The hyperfine ground state of a metal ion with 11 nuclei

A spin 3/2, S₁, has H = Σ A S₁·I (model values, MHz) with 1 × ¹⁴N (I = 1, A = 40), 2 × ¹⁹F (I = 1/2, A = 15), 1 × ¹⁴N (I = 1, A = 8), 1 × ³¹P (I = 1/2, A = 3), 2 × ¹⁹F (I = 1/2, A = 1), 1 × ¹H (I = 1/2, A = −2), 2 × ¹⁴N (I = 1, A = −10) and 1 × ⁵¹V (I = 7/2, A = −50). Bound the lowest energy E₀.

Bounds are rounded outwards (lower ones down, upper ones up), term by term in the sums for δ. Errors come from the printed bounds.

E₀ is at least the sum of the minima of H's parts, and for spins a ≤ b a dot product lies between −a(b+1) and ab. Nucleus by nucleus, E₀ ≥ −40×1×(3/2 + 1) − 2×15×(1/2)×(3/2 + 1) − 8×1×(3/2 + 1) − 3×(1/2)×(3/2 + 1) − 2×1×(1/2)×(3/2 + 1) − 2×(3/2)×(1/2) − 2×10×(3/2)×1 − 50×(3/2)×(7/2) = −457.75.

Call the groups' total spins S₂ to S₉. A star of bonds has no sign problem, so by Perron–Frobenius the ground state has each at its largest size, K = 1 for S₂, 2×1/2 = 1 for S₃, 1 for S₄, 1/2 for S₅, 2×1/2 = 1 for S₆, 1/2 for S₇, 2×1 = 2 for S₈ and 7/2 for S₉. Lieb–Mattis gives its total spin, S = |1 + 1 + 1 + 1/2 + 1 − 1/2 − 2 − 7/2 − 3/2| = 3. The collinear state gives E₀ ≤ −(3/2)×(40×1 + 15×1 + 8×1 + 3×1/2 + 1×1 + 2×1/2 + 10×2 + 50×7/2) = −392.25, and group by group E₀ ≥ −40×1×(3/2 + 1) − 15×1×(3/2 + 1) − 8×1×(3/2 + 1) − 3×(1/2)×(3/2 + 1) − 1×1×(3/2 + 1) − 2×(3/2)×(1/2) − 10×(3/2)×2 − 50×(3/2)×(7/2) = −457.75.

Slice the couplings into nested layers, each with one coupling to a sum of spins S(…):
  25 S₁·S₂ ≥ −25×1×(3/2 + 1) = −62.5
  7 S₁·S(2,3) ≥ −7×(3/2)×(2 + 1) = −31.5
  5 S₁·S(2,3,4) ≥ −5×(3/2)×(3 + 1) = −30
  2 S₁·S(2,3,4,5) ≥ −2×(3/2)×(7/2 + 1) = −13.5
  S₁·S(2…6) ≥ −1×(3/2)×(9/2 + 1) = −8.25
  −2 S₁·S₇ ≥ −2×(3/2)×(1/2) = −1.5
  −10 S₁·S₈ ≥ −10×(3/2)×2 = −30
  −50 S₁·S₉ ≥ −50×(3/2)×(7/2) = −262.5
So E₀ ≥ −439.75.

The negative couplings give at least −294, and the positive ones can be treated better. Split S₁ into 3 spins 1/2, and minimize each alone. For spin 1/2 and A > 0 the ground state has every group up and the central spin down, mixed with single flip-flops. Its energy is −ΣAK/2 − δ, where the secular equation reads δ = Σ A²K/(2ΣAK + 2δ − A). Here 2ΣAK = 131 and A²K = 40²×1 = 1600, 15²×1 = 225, 8²×1 = 64, 3²×1/2 = 4.5, 1²×1 = 1. The right side falls with δ, so upper and lower bounds alternate, starting from half the largest A:
  δ ≤ 20 gives δ ≥ 1600/131 + 225/156 + 64/163 + 4.5/168 + 1/170 ≥ 12.21 + 1.44 + 0.39 + 0.02 + 0.005 = 14.065
  δ ≥ 14.065 gives δ ≤ 1600/119.13 + 225/144.13 + 64/151.13 + 4.5/156.13 + 1/158.13 ≤ 13.44 + 1.57 + 0.43 + 0.03 + 0.007 = 15.477
  δ ≤ 15.477 gives δ ≥ 1600/121.954 + 225/146.954 + 64/153.954 + 4.5/158.954 + 1/160.954 ≥ 13.119 + 1.531 + 0.415 + 0.028 + 0.006 = 15.099
  δ ≥ 15.099 gives δ ≤ 1600/121.198 + 225/146.198 + 64/153.198 + 4.5/158.198 + 1/160.198 ≤ 13.202 + 1.54 + 0.418 + 0.029 + 0.007 = 15.196
So E₀ ≥ −294 − 3×(131/4 + 15.196) = −437.838.

From above, couple spins of sizes a and b to c (a ⊗ b → c), step by step. In a coupled state Sᵢ acts as gᵢS(X) (projection theorem), with g = 1 at first. Joining X to Y adds the energy G times the product S(X)·S(Y), where G = Σ A gᵢgⱼ over the bonds between them:
  Align S(1,9) to 5: g = 3/10 for spin 3/2 and 7/10 for spin 7/2, inner bonds −50×5.25 = −262.5.
  Align S(3,4,5) to 5/2: g = 1/5 for spin 1/2 and 2/5 for spin 1.
  S(1,9) with S₂, 5 ⊗ 1 → 4: product (20 − 30 − 2)/2 = −6, G = 40×(3/10) = 12, energy −72; g scales by (30 − 6)/20 = 6/5 and −1/5.
  S(1,2,9) with S₈, 4 ⊗ 2 → 6: product (42 − 20 − 6)/2 = 8, G = −10×(9/25) = −3.6, energy −28.8; g scales by (20 + 8)/42 = 2/3 and 1/3.
  S(1,2,8,9) with S(3,4,5), 6 ⊗ 5/2 → 7/2: product (15.75 − 42 − 8.75)/2 = −17.5, G = 15×(6/25)×(2/5) + 8×(6/25)×(2/5) + 3×(1/5)×(6/25) = 2.352, energy −41.16; g scales by (42 − 17.5)/15.75 = 14/9 and −5/9.
  S(1…5,8,9) with S₇, 7/2 ⊗ 1/2 → 4: product (20 − 15.75 − 0.75)/2 = 1.75, G = −2×(28/75) = −56/75, energy −98/75; g scales by (15.75 + 1.75)/20 = 7/8 and 1/8.
  S(1…5,7,8,9) with S₆, 4 ⊗ 1 → 3: product (12 − 20 − 2)/2 = −5, G = 1×(49/150) = 49/150, energy −49/30.
So E₀ ≤ −262.5 − 72 − 28.8 − 41.16 − 98/75 − 49/30 = −407.4, with S = 3.

Diagonalizing 4201 states certifies −412.37 ≤ E₀ ≤ −412.36 MHz. Measured from the upper end, and relative to the 20.11 that it gains below the collinear state, the errors are 226% for nuclei, 226% for groups, 136% for layers, 127% for δ and 25% for the coupled state. At total Sᶻ = 3, ⟨Sᶻ⟩ ≈ 1.161 for S₁, −0.701 for S₂, −0.724 for S₃, −0.733 for S₄, −0.371 for S₅, −0.748 for S₆, 0.476 for S₇, 1.766 for S₈ and 2.875 for S₉, which add up to it apart from rounding.